# Anderson's bound from overlapping clusters, with boundary terms: 6 electrons in 5 orbitals of the triplet [CH]=C([O])O with its C2–C1–H5 angle at 125°

The triplet C₂H₂O₂ (SMILES [CH]=C([O])O, with its heavy atoms numbered from the left), with its C2–C1–H5 angle set to 125°. It lies in the xy plane. Bond lengths in Å: C1–H5 1.07. We keep 6 electrons in 5 atom-centred combinations of ROHF/6-31G orbitals of the triplet, and freeze the other 24. They are 1 = sp(C1→H5), 2 = s(H5), 3 = p(O3), 4 = sp(C1), 5 = pz(C1). Only the Coulomb integrals (pp|qq) and the larger exchange integrals (pq|pq) are kept, and the mean field of the others is included in h. Off-diagonal elements of h that are smaller than 30 millihartree are dropped.

H = Σ h_pq E_pq + ½ Σ (pq|rs) (E_pq E_rs − δ_qr E_ps), where E_pq = a†_p↑ a_q↑ + a†_p↓ a_q↓. It is defined by these rounded integrals, in units of 10 millihartree, with h_pq = h_qp and (pq|rs) = (qp|rs) = (rs|pq). Any others are zero.
h11 = −264, h22 = −201, h33 = −218, h44 = −237, h55 = −235, h12 = −43, h14 = −7, h24 = 3, h34 = −6
(11|11) = 82, (11|22) = 51, (11|33) = 23, (11|44) = 57, (11|55) = 56, (22|22) = 82, (22|33) = 20, (22|44) = 35, (22|55) = 35, (33|33) = 75, (33|44) = 22, (33|55) = 27, (44|44) = 63, (44|55) = 49, (55|55) = 51
(14|14) = 5, (15|15) = 7, (45|45) = 4

Proved bounds are rounded outwards, and the gaps between them come from the printed numbers. Means, estimates and other approximate numbers below are rounded one at a time, so a list of them can miss its exact total in the last digit, and one that shows as zero may just be small. The bounds and gains that are used to compare choices come from unrounded coefficients, so a proof with rounded ones can differ from them. Choices that are combined are tuned again together, so their gains do not simply add.

The aim is to bound the lowest energy E of 6 electrons from below. If H is a sum of terms H_c on small clusters, and each has the lowest level e_c, then every H_c − e_c is a sum of squares, and E ≥ Σ e_c. Let z1 = E_11 − 1 be the excess of electrons in orbital 1, S1 its spin, T12 = E_12 + E_21 a hop and P12 = (E_12² + E_21²)/2 a pair hop, and so on.

## A trial state

For an upper bound use a Gutzwiller state ψ. Start from the determinant with these molecular orbitals, given as unnormalized combinations of orbitals 1 to 5:
two electrons in each of (50, 47, 0, 5, 0) and (0, 0, 25, 3, 0)
one up electron in each of (0, −3, −3, 25, 0) and (0, 0, 0, 0, 1)
Expand it in occupations of the original orbitals, and multiply each term by g_p for every doubly occupied p, with g = (0.95, 0.75, 0.7, 0.85, 0.7).
Summing exactly over its determinants gives ⟨z⟩ ≈ (0.14, −0.14, 0.98, 0.02, 0.00) and E ≤ −916.12.

## Making H short-ranged

Choose a few clusters so that every hop and exchange integral lies in one, preferring those whose couplings are strong and share an orbital: A = {1, 2, 4}, B = {1, 2, 5}, C = {1, 3, 4} and D = {1, 4, 5}. We allow at most four clusters of three orbitals, and stop sooner if an extra one would add little in that respect.
In terms of the z, H has the constant −788, the linear terms −42 z1 − 19 z2 − 88.5 z3 − 47 z4 − 48 z5, and the repulsion ½ Σ J_pq z_p z_q, with J_pq = (pp|qq) − ½ (pq|pq) for p ≠ q and J_pp = (pp|pp). An exchange integral also contributes (pq|pq)(P_pq − 2 S_p·S_q). The repulsion reaches beyond the clusters, so split it into a part that fits inside them and a long-ranged part W(z) that is a sum of squares when the charges add up to zero. The more is kept inside, the less is lost with W. Tuned numerically for clusters that share each term equally, and rounded, the part inside is
2 z1² + 10.6 z2² + 27.6 z3² + 10.2 z4² + 2.4 z5² − 17.9 z1 z2 + 0.7 z1 z3 − 1.7 z1 z4 − 1.5 z1 z5 − 14.6 z2 z4 − 13.6 z2 z5 + 1.4 z3 z4 + 3.4 z4 z5
Exact elimination shows that the rest, W, is nonnegative for charges that add up to zero. So W(z − m) ≥ 0 for m = (0.1, −0.1, 1, 0, 0), which is near ⟨z⟩ and has the same sum as z. Dropping that square leaves W(z) − W(z − m), which has at most a constant and terms that are linear in z. Since Σ z = 1, we can also take a tuned chemical potential μ = −16.4 from every linear term and put it in the constant, which matters because the number of electrons in a cluster is not fixed. Then
H ≥ −814.535 − 2.39 z1 + 18.21 z2 − 52.07 z3 − 9.34 z4 − 4.06 z5 + 2 z1² + 10.6 z2² + 27.6 z3² + 10.2 z4² + 2.4 z5² − 17.9 z1 z2 + 0.7 z1 z3 − 1.7 z1 z4 − 1.5 z1 z5 − 14.6 z2 z4 − 13.6 z2 z5 + 1.4 z3 z4 + 3.4 z4 z5 − 43 T12 − 7 T14 − 10 S1·S4 + 5 P14 − 14 S1·S5 + 7 P15 + 3 T24 − 6 T34 − 8 S4·S5 + 4 P45

## Equal shares

Divide each term about equally among the clusters that contain it:
HA = −0.6 z1 + 9.1 z2 − 3.1 z4 + 0.5 z1² + 5.3 z2² + 3.4 z4² − 8.9 z1 z2 − 21.5 T12 − 0.6 z1 z4 − 2.3 T14 − 3.3 S1·S4 + 1.7 P14 − 14.6 z2 z4 + 3 T24
HB = −0.6 z1 + 9.11 z2 − 2 z5 + 0.5 z1² + 5.3 z2² + 1.2 z5² − 9 z1 z2 − 21.5 T12 − 0.8 z1 z5 − 7 S1·S5 + 3.5 P15 − 13.6 z2 z5
HC = −0.6 z1 − 52.07 z3 − 3.1 z4 + 0.5 z1² + 27.6 z3² + 3.4 z4² + 0.7 z1 z3 − 0.6 z1 z4 − 2.3 T14 − 3.3 S1·S4 + 1.7 P14 + 1.4 z3 z4 − 6 T34
HD = −0.59 z1 − 3.14 z4 − 2.06 z5 + 0.5 z1² + 3.4 z4² + 1.2 z5² − 0.5 z1 z4 − 2.4 T14 − 3.4 S1·S4 + 1.6 P14 − 0.7 z1 z5 − 7 S1·S5 + 3.5 P15 + 3.4 z4 z5 − 8 S4·S5 + 4 P45

| cluster | lowest level, rounded down, with its three best numbers of electrons |
| --- | --- |
| A | −34.33 with 2 (singlet); −37.5 with 3 (doublet); −37.31 with 4 (singlet) |
| B | −37.23 with 2 (singlet); −37.13 with 3 (doublet); −37.16 with 4 (singlet) |
| C | −26.64 with 3 (doublet); −26.65 with 4 (triplet); −26.62 with 5 (doublet) |
| D | −2.99 with 2 (singlet); −4.6 with 3 (quartet); −4.72 with 4 (singlet) |

So E ≥ −814.535 − 37.5 − 37.23 − 26.65 − 4.72 = −920.635.

## Where the clusters disagree

The bound can be low because we dropped a square, or because the separate ground states of the clusters fail to fit together into one state of all the electrons. To fit, they must at least agree about the orbitals that they share. We compare seven types of operator on those orbitals: charges, squared charges, products of charges, hops, spin couplings, pair hops and hops times charges, by which we mean (z_p + z_q) T_pq. Here are the means in those ground states, for up to three operators of each type, on which they differ most.

| operator | in each cluster | in ψ |
| --- | --- | --- |
| z1 | 0.16 in A, 0.35 in B, 0.00 in C, 0.63 in D | 0.14 |
| z4 | −0.01 in A, 0.05 in C, 0.22 in D | 0.02 |
| z5 | −0.99 in B, 0.16 in D | 0.00 |
| z1² | 0.44 in A, 0.51 in B, 0.00 in C, 0.80 in D | 0.43 |
| z2² | 0.43 in A, 0.51 in B | 0.43 |
| z4² | 0.01 in A, 0.05 in C, 0.80 in D | 0.03 |
| z1 z2 | −0.43 in A, −0.50 in B | −0.43 |
| T12 | 1.93 in A, 1.84 in B | 1.94 |
| S1·S2 | −0.42 in A, −0.37 in B | −0.42 |
| P12 | 0.40 in A, 0.36 in B | 0.40 |
| z1 z4 | −0.01 in A, 0.00 in C, 0.04 in D | 0.00 |
| T14 | 0.11 in A, 0.01 in C, 1.05 in D | 0.20 |
| S1·S4 | 0.02 in A, 0.24 in C, −0.15 in D | −0.01 |
| P14 | 0.00 in A, 0.00 in C, 0.32 in D | 0.01 |
| (z1 + z4) T14 | −0.06 in A, 0.01 in C, 0.00 in D | 0.02 |
| z1 z5 | −0.36 in B, −0.22 in D | 0.00 |
| P15 | −0.08 in B, −0.39 in D | 0.00 |

Adding x times an operator to one cluster and taking it from another leaves the sum unchanged. To first order it raises the bound by x times the difference of the means, so it should be added where its mean is larger. But that holds only until another level of a cluster becomes its lowest, which can be almost at once, as tuning μ tends to leave two levels nearly tied. So the means are only a guide. Even operators that aren't in H can be moved.

Here is the bound when some types of operator may be moved in the best way, with μ and the split of the repulsion tuned again each time (computed, not proved). With exactly equal shares it is about −920.36, and all the types together would give about −916.83. To find which of them matter, add them one at a time, best first. Stop at four, or once all the rest would gain less than 1 millihartree or 8% of the remaining gap to the upper bound. Besides rounding, two things can make a proof fall short of these bounds: its tuning favours small coefficients, and leaves W a safety margin.

Alone: charges, −919.56; squared charges, −919.46; products of charges, −920.30; hops, −919.66; spin couplings, −919.49; pair hops, −920.02; hops times charges, −919.77. Take the squared charges.

Adding next: charges, −918.70; products of charges, −918.97; hops, −919.05; spin couplings, −918.60; pair hops, −919.22; hops times charges, −918.87. Take the spin couplings.

Adding next: charges, −917.89; products of charges, −918.12; hops, −917.85; pair hops, −918.38; hops times charges, −918.10. Take the hops.

Adding next: charges, −917.10; products of charges, −917.56; pair hops, −917.63; hops times charges, −917.72. Take the charges.

## A second bound

Tuned again for that choice, and rounded, the part inside is
9.4 z1² + 23.9 z2² + 34.5 z3² + 7.2 z4² + 1.4 z5² + 2.5 z1 z2 − 11.5 z1 z3 − 1.3 z1 z4 − 3 z1 z5 − 6.3 z2 z4 − 6.1 z2 z5 − 5.2 z3 z4 − 1.3 z4 z5
Exact elimination shows that the new W is also nonnegative for charges that add up to zero. With the same m, and μ = −19,
H ≥ −811.452 + 12.97 z1 + 21.43 z2 − 62.05 z3 + 0.65 z4 − 0.56 z5 + 9.4 z1² + 23.9 z2² + 34.5 z3² + 7.2 z4² + 1.4 z5² + 2.5 z1 z2 − 11.5 z1 z3 − 1.3 z1 z4 − 3 z1 z5 − 6.3 z2 z4 − 6.1 z2 z5 − 5.2 z3 z4 − 1.3 z4 z5 − 43 T12 − 7 T14 − 10 S1·S4 + 5 P14 − 14 S1·S5 + 7 P15 + 3 T24 − 6 T34 − 8 S4·S5 + 4 P45

Letting the squared charges, spin couplings, hops and charges move, and rounding, gives
HA = 5.3 z1 + 19.2 z2 − 3.4 z4 + 16.3 z1² + 12 z2² + 3.2 z4² + 1.3 z1 z2 − 30.2 T12 − 6 S1·S2 − 0.4 z1 z4 − 5.9 T14 − 10.8 S1·S4 + 1.7 P14 − 6.3 z2 z4 + 3 T24
HB = −3.6 z1 + 2.23 z2 − 0.8 z5 − 7 z1² + 11.9 z2² − 0.1 z5² + 1.2 z1 z2 − 12.8 T12 + 6 S1·S2 − 1.5 z1 z5 − 12.4 S1·S5 + 3.5 P15 − 6.1 z2 z5
HC = 11.2 z1 − 62.05 z3 + 4.3 z4 + 0.2 z1² + 34.5 z3² + 4.3 z4² − 11.5 z1 z3 − 0.4 z1 z4 − 0.8 T14 − 0.4 S1·S4 + 1.7 P14 − 5.2 z3 z4 − 6 T34
HD = 0.07 z1 − 0.25 z4 + 0.24 z5 − 0.1 z1² − 0.3 z4² + 1.5 z5² − 0.5 z1 z4 − 0.3 T14 + 1.2 S1·S4 + 1.6 P14 − 1.5 z1 z5 − 1.6 S1·S5 + 3.5 P15 − 1.3 z4 z5 − 8 S4·S5 + 4 P45

| cluster | lowest level, rounded down, with its three best numbers of electrons |
| --- | --- |
| A | −42.18 with 2 (singlet); −47.86 with 3 (doublet); −47.88 with 4 (singlet) |
| B | −27.25 with 2 (singlet); −27.27 with 3 (doublet); −27.31 with 4 (singlet) |
| C | −28.6 with 3 (doublet); −28.62 with 4 (triplet); −28.55 with 5 (doublet) |
| D | −2.26 with 0 (singlet); −2.23 with 2 (triplet); −2.17 with 4 (singlet) |

So E ≥ −811.452 − 47.88 − 27.31 − 28.62 − 2.26 = −917.522.

The lower bound is at most 1.41 below the upper bound. Evaluating each nonnegative part in ψ shows where that slack lies.

| part | slack |
| --- | --- |
| the dropped square W(z − m) | 0.08 |
| cluster A, above its lowest level | 0.33 |
| cluster B, above its lowest level | 0.68 |
| cluster C, above its lowest level | 0.08 |
| cluster D, above its lowest level | 0.22 |
| rounding of the total and of the rows above | 0.02 |

## Result

So, rounding outwards, −917.53 ≤ E ≤ −916.12 is proved for this Hamiltonian. The window is 1.41 wide (about 14 millihartree). Diagonalizing in floating point gives E ≈ −916.65, which isn't part of the proof.